Gap of a frustration-free condensate with 4 modes

N bosons with annihilators a, b, c, d have the Hamiltonian H/N, where H = B₁†B₁ + 2B₂†B₂ + B₃†B₃ + 2B₄†B₄ + B₅†B₅ + 2B₆†B₆ and
B₁ = ac − b²
B₂ = ad − b²
B₃ = bc − bd
B₄ = c² − cd
B₅ = c² − d²
B₆ = cd − d²
Bound the least nonzero level Δ as N → ∞.

All bounds are rounded outwards (lower ones down, upper ones up).

H is a sum of positive terms hᵢⱼ, one for each pair of particles. On monomials in the creation operators it acts by differentiation, and is an integer matrix. It conserves n(b) + 2n(c) + 2n(d). Two particles: H = [[1,0,−2], [0,2,−4], [−1,−2,6]] on ac,ad,b²; H = [[1,−1], [−1,1]] on bc,bd; H = [[6,−2,−2], [−4,4,−4], [−2,−2,6]] on c²,cd,d²; and H = 0 on any other pair. So a pair term has norm 8.

Upper bounds. A condensate φ on which every B vanishes has zero energy. Move one boson to an eigenvector of the weighted sum of ∇B∇Bᵀ/|φ|². That state is an eigenstate of H/N up to an error of order 1/√N, so each nonzero eigenvalue x is at least Δ. A search for condensates with low x gave these examples. By amplitudes a:b:c:d,
1:0:0:0 has [[0,0,0,0], [0,0,0,0], [0,0,1,0], [0,0,0,2]], x²(x − 1)(x − 2) = 0, so Δ ≤ 1.
0:0:1:1 has [[3,0,0,0], [0,0,0,0], [0,0,8,−8], [0,0,−8,8]]/2, x²(2x − 3)(x − 8) = 0, so Δ ≤ 3/2.
36:6:1:1 has [[3,−36,36,72], [−36,432,−432,−864], [36,−432,1340,−44], [72,−864,−44,2636]]/1334, x²(889778x² − 2942137x + 2160132) = 0, so Δ ≤ 1.101.
1:1:1:1 has [[3,−6,1,2], [−6,12,−2,−4], [1,−2,10,−9], [2,−4,−9,11]]/4, x²(16x² − 144x + 319) = 0, so Δ ≤ (18 − √5)/4 ≤ 3.941.
1:2:4:4 has [[48,−48,4,8], [−48,48,−4,−8], [4,−4,133,−132], [8,−8,−132,134]]/37, x²(1369x² − 13431x + 25870) = 0, so Δ ≤ 2.633.

Lower bounds. H² sums products of pair terms that coincide (≥ 0), share one particle (T) or are disjoint (R ≥ 0). If T + tR ≥ κH for n particles and some fixed t, averaging over the n-subsets of N particles gives T + tR(n − 3)/(N − 3) ≥ κH(N − 2)/(n − 2). For large N the left side is at most H², so Δ ≥ κ/(n − 2). For n = 3, κ is the least generalized eigenvalue away from the zero mode. On the classes of connected states on which H acts:
a²c,a²d,ab²: H = [[2,0,−2], [0,4,−4], [−2,−4,6]], T = [[2,0,−2], [0,8,−8], [−2,−8,10]], (κ − 1)(κ − 2) = 0, κ = 1
abc,abd,b³: H = [[2,−1,−6], [−1,3,−12], [−1,−2,18]], T = [[6,5,−66], [5,20,−150], [−11,−25,216]], 5κ² − 68κ + 95 = 0, κ = (34 − √681)/5
ac²,acd,ad²,b²c,b²d: H = [[8,−2,−2,−2,0], [−4,7,−4,−4,−2], [−2,−2,10,0,−4], [−2,−2,0,8,−2], [0,−1,−4,−2,8]], T = [[26,−10,−12,−10,16], [−20,28,−28,−16,8], [−12,−14,56,20,−36], [−10,−8,20,30,−24], [16,4,−36,−24,36]], 201κ⁴ − 2957κ³ + 13718κ² − 22924κ + 10648 = 0, κ = 0.7482
bc²,bcd,bd²: H = [[8,−3,−2], [−6,6,−6], [−2,−3,8]], T = [[34,−18,2], [−36,36,−36], [2,−18,34]], (5κ − 16)(κ − 6) = 0, κ = 16/5
c³,c²d,cd²,d³: H = [[18,−4,−2,0], [−12,14,−8,−6], [−6,−8,14,−12], [0,−2,−4,18]], T = [[240,−80,−16,48], [−240,208,−112,−48], [−48,−112,208,−240], [48,−16,−80,240]], (κ − 8)(κ − 16)² = 0, κ = 8
So Δ ≥ 0.748.
For n = 4, t = 1, κ is the least generalized eigenvalue away from the zero mode. On the worst classes of connected states on which H acts:
a³c,a³d,a²b²: H = [[3,0,−2], [0,6,−4], [−3,−6,6]], T + R = [[6,0,−4], [0,24,−16], [−6,−24,20]], (κ − 2)(κ − 4) = 0, κ = 2
a²bc,a²bd,ab³: H = [[3,−1,−6], [−1,5,−12], [−2,−4,18]], T + R = [[14,10,−72], [10,48,−174], [−24,−58,246]], 7κ² − 117κ + 286 = 0, κ = 2.973
a²c²,a²cd,a²d²,ab²c,ab²d,b⁴: H = [[10,−2,−2,−2,0,0], [−4,10,−4,−4,−2,0], [−2,−2,14,0,−4,0], [−4,−4,0,9,−2,−12], [0,−2,−8,−2,10,−24], [0,0,0,−1,−2,36]], T + R = [[60,−20,−24,−16,16,24], [−40,74,−56,−32,−2,96], [−24,−28,144,20,−60,96], [−32,−32,40,68,−6,−408], [32,−2,−120,−6,126,−888], [4,8,16,−34,−74,1080]], 262κ⁵ − 14997κ⁴ + 278029κ³ − 2192985κ² + 7488687κ − 8895256 = 0, κ = 2.623
abc²,abcd,abd²,b³c,b³d: H = [[10,−3,−2,−6,0], [−6,9,−6,−12,−6], [−2,−3,12,0,−12], [−2,−2,0,21,−3], [0,−1,−4,−3,21]], T + R = [[76,−25,−10,−108,60], [−50,96,−62,−210,−30], [−10,−31,138,84,−282], [−36,−35,28,342,−108], [20,−5,−94,−108,360]], 518κ⁴ − 24790κ³ + 411642κ² − 2781335κ + 6322796 = 0, κ = 4.769
ac³,ac²d,acd²,ad³,b²c²,b²cd,b²d²: H = [[21,−4,−2,0,−2,0,0], [−12,18,−8,−6,−4,−2,0], [−6,−8,19,−12,0,−4,−2], [0,−2,−4,24,0,0,−4], [−3,−2,0,0,16,−4,−2], [0,−2,−4,0,−8,14,−8], [0,0,−1,−6,−2,−4,16]], T + R = [[354,−108,−32,48,−44,24,8], [−324,330,−184,−108,−64,−2,64], [−96,−184,364,−372,80,−76,24], [48,−36,−124,480,16,36,−120], [−66,−32,40,24,204,−88,−16], [72,−2,−76,108,−176,194,−176], [12,32,12,−180,−16,−88,216]], κ = 2.681
So Δ ≥ 1.

Lower bounds on Δ as n grows. Knabe's version uses only the n-particle gap ε and the pair term's norm, and the other columns are κ/(n − 2):
n | largest matrix | gap ε of H ≥ | Knabe (ε − 8)/(n − 2) | t = 0 | t = 1 | t = 100 | seconds
3 | 5 | 2.535 | none | 0.748 | 0.748 | 0.748 | 0.04
4 | 7 | 3.725 | none | 1 | 1 | 1 | 0.06
5 | 9 | 4.876 | none | 1 | 1 | 1 | 0.08
7 | 15 | 7.101 | none | 1 | 1 | 1 | 0.1
10 | 26 | 10.31 | 0.288 | 1 | 1 | 1 | 0.2
15 | 51 | 15.51 | 0.577 | 1 | 1 | 1 | 0.7
25 | 126 | 25.69 | 0.769 | 1 | 1 | 1 | 10

So Δ = 1 exactly. A worst state (uncertified) at n = 25, t = 100 has mean composition 96:<1:4:≈0%, against 100:0:0:0% for the best condensate above.